Magnetization steps of spins 1 on a gyroelongated triangular bipyramid

All 8 sites have spin s = 1. H = Σ J Sᵢ·Sⱼ over 18 bonds:
J = 1 on the path 1–2–…–6, 1–3, 1–4, 1–5, 1–7, 2–5, 2–6, 2–7, 3–6, 3–7, 4–6, 4–8, 5–8, 6–8
Bound the lowest energy E(S) of each total spin. With M the total Sᶻ, which M are provably the ground state's in H − hM?

Bounds on E(S) are rounded outwards (lower ones down, upper ones up). Gaps, steps and percentages come from the printed numbers.

The polarized state has E(8) = 18×1 = 18. A magnon Σ uᵢS⁻ᵢ lowers this by ε if εuᵢ = Σⱼ J sⱼ(uᵢ − uⱼ). Here Σⱼ J sⱼ is 5 on {1…6} and 3 on {7,8}, which leads to ε(ε − 2)(ε − 4)(ε − 5)²(ε − 6)(ε − 7)² = 0. The largest ε is 7 (2-fold). With each spin split into 2s spins 1/2, magnons are bosons whose hard cores and SᶻSᶻ repulsion (J > 0) only raise the energy, so E(8 − k) ≥ 18 − 7k, and ε is the saturation field. A mode with this ε has u = 1 on {1,6} and −1 on {2,4}, and 0 elsewhere.

For S = 4, split H − 3.5M into solvable pieces, whose minima add up to a lower bound. S(A) sums the spins on the sites A. M′ is a piece's own M:
  0.25 S(1,2,5)² − 0.5M′ is least at spin 0: 0.25×0 − 0.5×0 = 0; likewise S(1,3,4)², S(1,4,5)², S(2,3,6)², S(2,5,6)² and S(3,4,6)²
  0.25 S(1,2,7)² − M′ is least at spin 1: 0.25×2 − 1×1 = −0.5; likewise S(1,3,7)², S(2,3,7)², S(4,5,8)², S(4,6,8)² and S(5,6,8)²
Bonds in several pieces get their full J: 2×0.5 = 1 on 1–2, 1–4, 1–7 (and bonds equivalent by symmetry). The pieces' fields total 2×1 + 3×0.5 = 3.5 on 1…6; 3×1 = 3 on 7, 8. The field missing on single spins costs at most 2×0.5×1 = 1. Subtract the squares' s(s+1) terms, 18. The sum is −6×0.5 − 1 − 18 = −22, so at M = S, E(S) ≥ −22 + 3.5S.

A moment bound minimizes ⟨H⟩ requiring only ⟨O†O⟩ ≥ 0 for spin polynomials O of a given degree (at degree 3, scalars and vectors on connected sites), and that S² acts as S(S+1) in the moments used. From degree 2 it also uses two facts about a sector's lowest state: ⟨[H, Sᵢ·Sⱼ×Sₖ]⟩ = 0, and ⟨[O, [H, O]]⟩ ≥ 0 for O = Σ c Sᵢ·Sⱼ. At S = 4 the sizes are 6 (<0.1 s), 59 (<0.1 s) and 333 (0.4 s) moments. Certified bounds on E(S), with the pieces retuned for each S:
S | multiplets | magnons ≥ | pieces ≥ | degree 1 ≥ | degree 2 ≥ | degree 3 ≥ | trial ≤
7 | 7 | 11.000 | 10.500 | 5.416 | 10.945 | 10.999 | 11.000
6 | 28 | 4.000 | 3.000 | −0.166 | 4.877 | 4.962 | 4.965
5 | 76 | −3.000 | −2.500 | −4.746 | −0.208 | −0.112 | −0.090
4 | 154 | −10.000 | −8.000 | −8.325 | −4.318 | −4.245 | −4.222
3 | 238 | −17.000 | −11.500 | −11.001 | −7.463 | −7.324 | −7.267
2 | 280 | −24.000 | −15.000 | −13.001 | −9.668 | −9.474 | −9.389
1 | 232 | −31.000 | −15.750 | −14.334 | −11.039 | −10.759 | −10.559
0 | 91 | −38.000 | −16.500 | −15.001 | −11.688 | −11.352 | −11.302

Relative to the spectrum's width, about 18 + 11.302 = 29.302, the worst gaps to the trial energies are 91% for magnons (at S = 0), 19% for pieces (at S = 2), 19% for degree 1 (at S = 7), 1.6% for degree 2 (at S = 1) and 0.68% for degree 3 (at S = 1).

M = S is lowest wherever its trial energy − hS is below the lower bound − hS′ of every other spin S′. That proves these steps below saturation:
  M = 0 between h = 0 and −10.759 + 11.302 = 0.543
  M = 1 between h = −10.559 + 11.352 = 0.793 and −9.474 + 10.559 = 1.085
  M = 2 between h = −9.389 + 10.759 = 1.37 and −7.324 + 9.389 = 2.065
  M = 3 between h = −7.267 + 9.474 = 2.207 and −4.245 + 7.267 = 3.022
  M = 4 between h = −4.222 + 7.324 = 3.102 and −0.112 + 4.222 = 4.11
  M = 5 between h = −0.09 + 4.245 = 4.155 and 4.962 + 0.09 = 5.052
  M = 6 between h = 4.965 + 0.112 = 5.077 and 11 − 4.965 = 6.035
  M = 7 between h = 11 − 4.962 = 6.038 and 18 − 11 = 7
The widest of these, at 1/2 of the full M, spans 14% of the saturation field.